Building the Kantorovich potential of four electrons on 11 sites of a face-centred cubic lattice

A finite lattice model has four electrons, at most one per site. With coordinates in units of 1/√2, the sites are A (1,0,0), B (0,0,1), C (2,0,1), D (1,1,1), E (2,2,1), F (1,0,2), G (0,1,2), H (2,1,2), J (1,2,2), K (2,0,3), L (1,1,3). The Coulomb pair energy 120/r is rounded to w = 120, 85, 69, 60, 54 at squared distances r² = 1, 2, 3, 4, 5. The mean occupations are ρ = A 0.2, B 0.3, C 0.4, D 0.5, E 0.3, F 0.5, G 0.4, H 0.5, J 0.4, K 0.2, L 0.3. A plan is a mixture of configurations (lists of occupied sites) with these means, and V is the least mean repulsion of any plan. No quantum state with these occupations has less.

The pair energies are
    B   C   D   E   F   G   H   J   K   L
A 120 120 120  69  85  69  69  60  54  54
B      85 120  60 120 120  69  69  60  69
C         120  85 120  69 120  69  85  69
D             120 120 120 120 120  69  85
E                  69  69 120 120  60  69
F                     120 120  85 120 120
G                          85 120  69 120
H                             120 120 120
J                                  69 120
K                                     120

Given any potential u on the sites, call a configuration's repulsion minus its sum of u its net energy. If c is the lowest of the 330 net energies, averaging gives V ≥ c + Σ u_i ρ_i. Start from the Hartree potential Σ_{j≠i} w_ij ρ_j, rounded: u = A 320, B 339, C 348, D 399, E 329, F 384, G 358, H 381, J 357, K 327, L 362. The lowest is AEGK, with c = 390 − 320 − 329 − 358 − 327 = −944, so V ≥ −944 + 1445.6 = 501.6.

If every lowest configuration has at most k electrons in a set S, but ρ(S) > k, raising u on S by δ gains δ(ρ(S) − k), until a fuller configuration ties. Each step scans many sets for an S with a large gain. It lists the configurations that are lowest, then one that ties with them soonest and its present net energy. A site written twice counts double, and is raised by 2δ.
1. S = BDFGH has ρ = 2.2 but gets 1 from AEGK. BDHL has 3 there, at 583 − 339 − 399 − 381 − 362 = −898, so δ = 46/2 = 23. Now u = (320, 362, 348, 422, 329, 407, 381, 404, 357, 327, 362), c = −967, V ≥ 529.2.
2. S = CDEFHJ has ρ = 2.6 but gets at most 2 from AEGK, BDHL. AFHJ has 3 there, at 539 − 320 − 407 − 404 − 357 = −949, so δ = 18. Now u = (320, 362, 366, 440, 347, 425, 381, 422, 375, 327, 362), c = −1003, V ≥ 540.
3. S = CDFGJL has ρ = 2.5 but gets 2 from AFHJ, BDHL. DEFL has 3 there, at 583 − 440 − 347 − 425 − 362 = −991, so δ = 12. Now u = (320, 362, 378, 452, 347, 437, 393, 422, 387, 327, 374), c = −1027, V ≥ 546.
4. S = CDEGHJK has ρ = 2.7 but gets 2 from AFHJ, BDHL, DEFL. CEFG has 3 there, at 532 − 378 − 347 − 437 − 393 = −1023, so δ = 4. Now u = (320, 362, 382, 456, 351, 437, 397, 426, 391, 331, 374), c = −1035, V ≥ 548.8.
5. S = GJL has ρ = 1.1 but gets 1 from AFHJ, BDHL, CEFG, DEFL. BCJL has 2 there, at 481 − 362 − 382 − 391 − 374 = −1028, so δ = 7. Now u = (320, 362, 382, 456, 351, 437, 404, 426, 398, 331, 381), c = −1042, V ≥ 549.5.
6. S = EGHJKL has ρ = 2.1 but gets 2 from AFHJ, BCJL, BDHL, CEFG, DEFL. CEGL has 3 there, at 481 − 382 − 351 − 404 − 381 = −1037, so δ = 5. Now u = (320, 362, 382, 456, 356, 437, 409, 431, 403, 336, 386), c = −1052, V ≥ 550.
7. S = CDEHJ has ρ = 2.1 but gets 2 from AFHJ, BCJL, BDHL, CEFG, CEGL, DEFL. BCHJ has 3 there, at 532 − 362 − 382 − 431 − 403 = −1046, so δ = 6. Now u = (320, 362, 388, 462, 362, 437, 409, 437, 409, 336, 386), c = −1064, V ≥ 550.6.
8. S = DGJ has ρ = 1.3 but gets 1 from AFHJ, BCHJ, BCJL, BDHL, CEFG, CEGL, DEFL. CDGK has 2 there, at 532 − 388 − 462 − 409 − 336 = −1063, so δ = 1. Now u = (320, 362, 388, 463, 362, 437, 410, 437, 410, 336, 386), c = −1065, V ≥ 550.9.
9. S = BDFGJ has ρ = 2.1 but gets at most 2 from AFHJ, BCHJ, BCJL, BDHL, CDGK, CDJK, CEFG, CEGL, DEFL. BDJK has 3 there, at 507 − 362 − 463 − 410 − 336 = −1064, so δ = 1. Now u = (320, 363, 388, 464, 362, 438, 411, 437, 411, 336, 386), c = −1067, V ≥ 551.
10. S = DEGHJ has ρ = 2.1 but gets at most 2 from AFHJ, BCHJ, BCJL, BDHL, BDJK, CDFJ, CDGK, CDJK, CEFG, DEFL. CDGH has 3 there, at 634 − 388 − 464 − 411 − 437 = −1066, so δ = 1. Now u = (320, 363, 388, 465, 363, 438, 412, 438, 412, 336, 386), c = −1069, V ≥ 551.1.
11. S = GJL has ρ = 1.1 but gets 1 from AFHJ, BCHJ, BDHL, BDJK, CDFJ, CDGH, CDGK, CDJK, CEFG, DEFL, DEGK. BCJL has 2 there, at 481 − 363 − 388 − 412 − 386 = −1068, so δ = 1. Now u = (320, 363, 388, 465, 363, 438, 413, 438, 413, 336, 387), c = −1070, V ≥ 551.2.
12. S = BCDEFFGGHHJJKKLL has ρ = 6.1 but gets 6 from 15 configurations. BFHJ has 7 there, at 583 − 363 − 438 − 438 − 413 = −1069, so δ = 1. Now u = (320, 364, 389, 466, 364, 440, 415, 440, 415, 338, 389), c = −1076, V ≥ 551.3.

The lowest configurations can now be mixed into ρ, and such a plan attains the bound:
probability | configuration | repulsion | sum of u
0.2 | AFHJ | 85 + 69 + 60 + 120 + 85 + 120 = 539 | 1615
0.2 | BDHL | 120 + 69 + 69 + 120 + 85 + 120 = 583 | 1659
0.1 | BFHJ | 120 + 69 + 69 + 120 + 85 + 120 = 583 | 1659
0.1 | CDFJ | 120 + 120 + 69 + 120 + 120 + 85 = 634 | 1710
0.1 | CDGK | 120 + 69 + 85 + 120 + 69 + 69 = 532 | 1608
0.1 | CEFG | 85 + 120 + 69 + 69 + 69 + 120 = 532 | 1608
0.1 | CEGL | 85 + 69 + 69 + 69 + 69 + 120 = 481 | 1557
0.1 | DEGK | 120 + 120 + 69 + 69 + 60 + 69 = 507 | 1583
Hence V = 0.2·539 + 0.2·583 + 0.1·583 + 0.1·634 + 0.1·532 + 0.1·532 + 0.1·481 + 0.1·507 = 551.3, which is 171.29 below the mean field, Σ_{i<j} w_ij ρ_i ρ_j = 722.59. Relative to that 171.29, the gap was 29% initially, 3.1% after step 3, 0.76% after step 6, 0.18% after step 9 and 0.058% after step 11.

Other starting points would have given:
trial potential | u, rounded | lowest | V ≥ | gap
zero | 0, 0, 0, 0, 0, 0, 0, 0, 0, 0, 0 | AEGK | 390 | 94%
the Fermi–Amaldi potential, 3/4 of Σ_{j≠i} w_ij ρ_j | 240, 254, 261, 299, 246, 288, 269, 285, 267, 245, 272 | AEGK | 473.4 | 45%
the potential of ρ less the one unit of charge nearest the site (its own first) | 224, 255, 276, 339, 245, 324, 286, 321, 285, 231, 278 | BCEL | 538.2 | 7.6%